Weighted clusters for the SU(4) Heisenberg model on the triangle-decorated Shastry–Sutherland lattice, J = (1, 1, 1, 1, 1)

SU(4) spins, each with four colours, sit on the infinite Shastry–Sutherland lattice with an extra site joined to both ends of every bond. Its 2D cell has 14 sites (A1 to A4, B1 to B8, C1, C2), and A2(0,1) is A2 shifted by (0,1) cells. Each cell's 30 bonds form five symmetry classes:
class 1, J₁ = 1: A1–A2, A1–A2(0,1), A1–A3, A1–A3(−1,0), A2–A4, A2–A4(−1,0), A3–A4, A3–A4(0,1) (original bonds, making a connected net)
class 2, J₂ = 1: A1–B2, A1–B3, A2–B1, A2–B5, A3–B7, A3–B8, A4–B4(1,0), A4–B6 (making three-site paths)
class 3, J₃ = 1: A1–B5, A1–B8, A2–B3(0,−1), A2–B4, A3–B2(1,0), A3–B6(0,1), A4–B1, A4–B7 (making three-site paths)
class 4, J₄ = 1: A1–A4(−1,1), A2–A3 (original bonds, making dimers)
class 5, J₅ = 1: A1–C2, A2–C1, A3–C1, A4–C2(1,−1) (making three-site paths)
H = Σ J Pᵢⱼ counts each bond once. Pᵢⱼ swaps two sites' colours. Bound the ground-state energy per site, e.

Bounds are rounded outwards (lower ones down, upper ones up). Gaps and percentages come from the printed numbers.

Let p₁, p₂, p₃, p₄, p₅ be the means of ⟨P⟩ over each class. Then e = (4/7)p₁ + (4/7)p₂ + (4/7)p₃ + (1/7)p₄ + (2/7)p₅. The contents of Young diagrams with at most four rows show 2p₂ + 2p₃ + p₄ + p₅ ≥ −3 on a six-arm star (A1, B2, B3, B5, B8, C2, A4(−1,1)) and 4p₁ + 2p₂ + 2p₃ + p₅ ≥ −3 on a nine-arm star. Multiplying by 1/7 and 1/7 and summing gives e ≥ −0.8572.

Any state bounds e from above. These repeat a unit along the given cell vectors, perhaps with commuting or disjoint gates on top, so that interval arithmetic can evaluate them on the infinite lattice.
optimized unit | repeated by | e ≤
14 unentangled spins | (1,0) (0,1) | 10⁻⁶
two 8-site, one 6-site and six 1-site clusters | (1,1) (1,−1) | −0.4148
two 8-site, one 6-site and six 1-site clusters joined by seven 2-site gates | (1,1) (1,−1) | −0.4537

For Anderson's cluster bound, spread one cell's total couplings, 8 for p₁, 8 for p₂, 8 for p₃, 2 for p₄ and 4 for p₅, over the matching terms in a cluster, to make an operator W. Averaged over its symmetry copies, ⟨W⟩ = 14e in the ground state, so e ≥ λ/14 for its lowest eigenvalue λ. The weights can be tuned, and other terms added with weights that cancel over equivalent places, since neither changes that average. These are four of 20 clusters tried with tuned weights, each the best trade-off of bound and simplicity in its size range, except II, picked as a weaker contrast:
I, A1 with six of its ten neighbours: A1, C2, A4(−1,1), A2(0,1), A3(−1,0), B2, B3
II, a triangle with four of its 20 neighbours: A1, A2, A3, A4, C2, B1, B7
III, A1 with eight of its ten neighbours: A1, C2, A4(−1,1), A2(0,1), A3(−1,0), B2, B3, B5, B8
IV, a class-2 bond with eight of its nine neighbours: A1, B2, A3(−1,0), A4(−1,1), C2, A2(0,1), B3, B5, A2, B8

The table has certified lower bounds on e, with the number of free weights in brackets. The gap is from a row's best bound to the best trial state's energy, relative to 0.9894, that state's depth below the infinite-temperature energy 15/28.
cluster | sites | bonds by class | equal weights | tuned weights | added pair terms | added three-site terms | gap | seconds
I | 7 | 4+2+2+1+2 | −1.3772 | −1.3111 (2) | none free | −1.3101 (4) | 87% | 0.7
II | 7 | 4+2+2+1+1 | −1.5383 | −1.4980 (1) | none free | −1.4980 (2) | 106% | 0.4
III | 9 | 4+2+4+1+2 | −1.1113 | −0.8417 (3) | none free | not run | 39% | 2
IV | 10 | 5+3+4+1+2 | −1.1066 | −0.7997 (10) | −0.7990 (21) | not run | 35% | 10
On IV, tuned weights close 47% of the gap from −1.1066 and added pair terms 0.11%.

Number the sites of IV from 1 to 10. Each row's terms share its weight evenly.
for | terms | equal weight | mean in a ground state of that W | tuned weight
p₁ | 1–3 | 1.6 | −0.392 | 2.62
p₁ | 1–6 | 1.6 | −0.392 | 2.62
p₁ | 1–9 | 1.6 | −0.137 | 2.63
p₁ | 3–4 | 1.6 | −0.324 | 0.06
p₁ | 4–6 | 1.6 | −0.324 | 0.07
p₂ | 1–2 | 8/3 | −0.573 | 3.95
p₂ | 1–7 | 8/3 | −0.573 | 3.96
p₂ | 8–9 | 8/3 | −0.999 | 0.09
p₃ | 1–8 | 2 | −0.183 | 3.91
p₃ | 1–10 | 2 | −0.166 | 3.84
p₃ | 2–3 | 2 | −0.875 | 0.12
p₃ | 6–7 | 2 | −0.875 | 0.13
p₄ | 1–4 | 2 | −0.263 | 2
p₅ | 1–5 | 2 | −0.269 | 3.9
p₅ | 4–5 | 2 | −1.000 | 0.1
Equal weights let p₃ be −0.875 on 2–3 but −0.166 on the equivalent 1–10. Tuning gives these two terms the weights 0.12 and 3.8, and both means become −0.508 in a mixture of the tuned W's lowest states. For the Young diagrams [5,3,1,1], [4,4,1,1], [6,2,1,1], [7,1,1,1], [5,2,2,1], W's lowest levels are −11.1962, −11.1951, −11.1248, −11.0310, −10.9861, and no other sector goes below the least of them. With these rounded weights, interval Cholesky factorization proves W ≥ −11.1963, so e ≥ −0.7998. The table's −0.7997 comes from a separate certificate, with the weights tuned to seven decimals.

That optimum still tells apart operators that the lattice makes equivalent. Added terms equalize the set below, the best of up to four tried, using one of the eleven further free weights.
added terms | mean beforehand | weight
P on 2–8 | 0.047 | 0.0255
P on 7–10 | −0.188 | −0.0255
The 15 earlier weights are now 2.6197, 2.6105, 2.6277, 0.0776, 0.0645, 3.9109, 3.986, 0.1031, 3.8921, 3.8693, 0.1307, 0.1079, 2, 3.8907, 0.1093. With this rounding, W ≥ −11.1922, so e ≥ −0.7995, a gain of 0.0003. The table's −0.7990 comes from a separate certificate, with all 21 free weights tuned to seven decimals.

The best lower bound is the table's entry for IV with added pair terms, whose certificate isn't printed. So −0.7990 ≤ e ≤ −0.4537, which is 0.4537 to 0.7990 below the unentangled state's 0.
uncertified mean | optimum of cluster IV | best trial state | difference × coefficient in e
p₁ | −0.0943 | 0.0701 | 0.0939
p₂ | −0.5417 | −0.3596 | 0.1041
p₃ | −0.5182 | −0.3084 | 0.1199
p₄ | −0.0156 | 0.0389 | 0.0078
p₅ | −0.4801 | −0.4118 | 0.0195
The last column adds up to 0.3452, which differs from cluster IV's gap of 0.3453 owing to rounding.

Retuning cluster I, without added terms, at other values of J₄ gives these bounds, beside some of its uncertified means:
J₄ | e ≥ | p₄
0.25 | −1.3512 | 0.60
0.5 | −1.3317 | 0.48
0.75 | −1.3174 | 0.31
1.25 | −1.3303 | −0.74
1.5 | −1.3600 | −0.90
2 | −1.4286 | −1.00